Two-sided bounds on the ionization energies of BiN

BiN has a bond of 1.90 Å, with z pointing from Bi to N. Ĥ is the Coulomb Hamiltonian of 10 electrons (20 more are frozen) in 9 orbitals: 5σ² 6σ² 7σ² 3π⁴ of Hartree–Fock (RHF) in def2-TZVP (whose core potential replaces a further 60 electrons, not counted in the labels), and the span of their 4 most occupied MP2 natural virtuals. Its rounded integrals define a finite-basis problem, not the continuum one. Energies are in eV, with totals counted from E(RHF) = −267.902 Eh. The Fock levels are 5σ −27.24, 6σ −18.15, 7σ −10.84, 3π −9.46, 4π 2.52, 8σ 9.69 and 9σ 22.95. Percentages are uncertified weights of vectors in excitations i → a of the RHF determinant (only the largest are listed).

ψ is the lowest of 1436 ¹A₁ states (in C₂v). Bound the vertical ionization energies I₁ ≤ I₂ ≤ …, counted within each symmetry, to ²B₂ and ²A₁ states of BiN⁺ in the same orbitals, with trial spaces of up to n + 1 holes and n particles (1h, 2h1p, …) and sharp floors under higher levels. Bounds are rounded outwards. Widths are taken from the printed bounds; other table entries, intermediate steps and diagnostics use unrounded values.

As exceptions, the intervals for I + ε and comparisons between bounds come from the printed numbers. In the tables, the Ritz value θ₁ is an upper bound, and so is rounded up.

A converged Temple bound fixes ψ's energy at −4.9029. Counted from there, Ritz values θ_j are upper bounds on I_j. Let W be the Gram matrix of their residuals, with W₁₁ = σ₁². Let β_m be level m + 1, rounded down after an untimed diagonalization and proved by a Cholesky factorization, so that I_(m+1) ≥ β_m. If θ_m < β_m, the eigenvalues of the m×m matrix θ_j δ_jk − W_jk/√((β_m − θ_j)(β_m − θ_k)) are lower bounds on I₁ to I_m (Lehmann; Temple for m = 1).

²B₂ has 2200 states, beginning with 82% 3π hole, 85% 3π² → 4π, 90% 3π² → 4π and 60% 3π² → 4π, and β₁ = 13.38, β₂ = 14.37 and β₃ = 14.94. The bare 3π hole has θ = 9.460 + 4.903, and 23% of its variance is from 2h1p terms; its largest part is 19% 7σ 3π² → 4π 8σ. At 5h4p, θ₁ = 9.527, θ₂ = 13.404, W₁₁ = 4.173, W₂₂ = 1.571 and |W₁₂| = 0.2791. Temple gives I₁ ≥ 9.527 − 4.173/(13.38 − 9.527) ≈ 8.44. For m = 2 the diagonal is 9.527 − 4.173/4.843 = 8.67 and 13.404 − 1.571/0.966 = 11.78, and the coupling 0.2791/√(4.843×0.966) = 0.129, so I₁ ≥ 8.65 and I₂ ≥ 11.78.
space | size | ms | θ₁ | σ₁ | I₁ ≥ (m = 1) | I₁ ≥ (m = 2) | I₁ ≥ (m = 3) | I₂ without β₁
1h | 1 | 5 | 14.37 | 13.9 | – | – | – | –
2h1p | 26 | 11 | 12.56 | 10.8 | −131 | – | – | ≤ 16.12
3h2p | 200 | 12 | 10.21 | 6.36 | −2.56 | – | – | ≤ 14.72
4h3p | 725 | 60 | 9.70 | 3.57 | 6.23 | −1.11 | −10.97 | [6.98, 13.59]
5h4p | 1475 | 380 | 9.53 | 2.04 | 8.44 | 8.65 | 8.75 | [12.10, 13.41]
6h5p | 2000 | 1100 | 9.475 | 0.517 | 9.406 | 9.420 | 9.425 | [13.24, 13.39]
At 5h4p, m = 3 is 1.4 times as tight as Temple. At 4h3p, m = 3 is 6.0 times looser than Temple.

²A₁ has 2308 states, beginning with 75% 7σ hole, 75% 7σ 3π → 4π, 80% 7σ 3π → 4π and 84% 7σ 3π → 4π, and β₁ = 13.27, β₂ = 14.38 and β₃ = 14.72. The bare 7σ hole has θ = 10.845 + 4.903, and 36% of its variance is from 2h1p terms; its largest part is 26% 7σ 3π² → 4π². At 4h3p, Temple gives I₁ ≥ 9.573 − 3.662²/(13.27 − 9.573) ≈ 5.94.
space | size | ms | θ₁ | σ₁ | I₁ ≥ (m = 1) | I₁ ≥ (m = 2) | I₁ ≥ (m = 3)
1h | 3 | 13 | 15.75 | 15.5 | – | – | –
2h1p | 37 | 12 | 12.28 | 9.99 | −88.41 | – | –
3h2p | 229 | 13 | 10.47 | 7.52 | −9.68 | – | –
4h3p | 767 | 64 | 9.58 | 3.66 | 5.94 | −11.01 | −454
5h4p | 1541 | 420 | 9.43 | 2.50 | 7.80 | 8.16 | 8.24
6h5p | 2079 | 1100 | 9.34 | 0.747 | 9.19 | 9.22 | 9.23
At 5h4p, m = 3 is 1.4 times as tight as Temple. At 4h3p, m = 3 is 130 times looser than Temple.

The best bounds, including those from β, compare with Koopmans' theorem (ε is the Fock level, as rounded) as follows, for the distinct tabulated levels enclosed to within 2 eV:
state | largest part | I | width/I | Koopmans' −ε | I + ε
1 ²A₁ | 75% 7σ hole | [9.23, 9.34] | 1.2% | 10.84 | [−1.61, −1.50]
1 ²B₂ | 82% 3π hole | [9.425, 9.475] | 0.53% | 9.46 | [−0.035, 0.015]
2 ²B₂ | 85% 3π² → 4π | [13.38, 13.39] | 0.075% | – | –

So 1 ²A₁ lies at least 0.085 eV below 1 ²B₂, against Koopmans' order.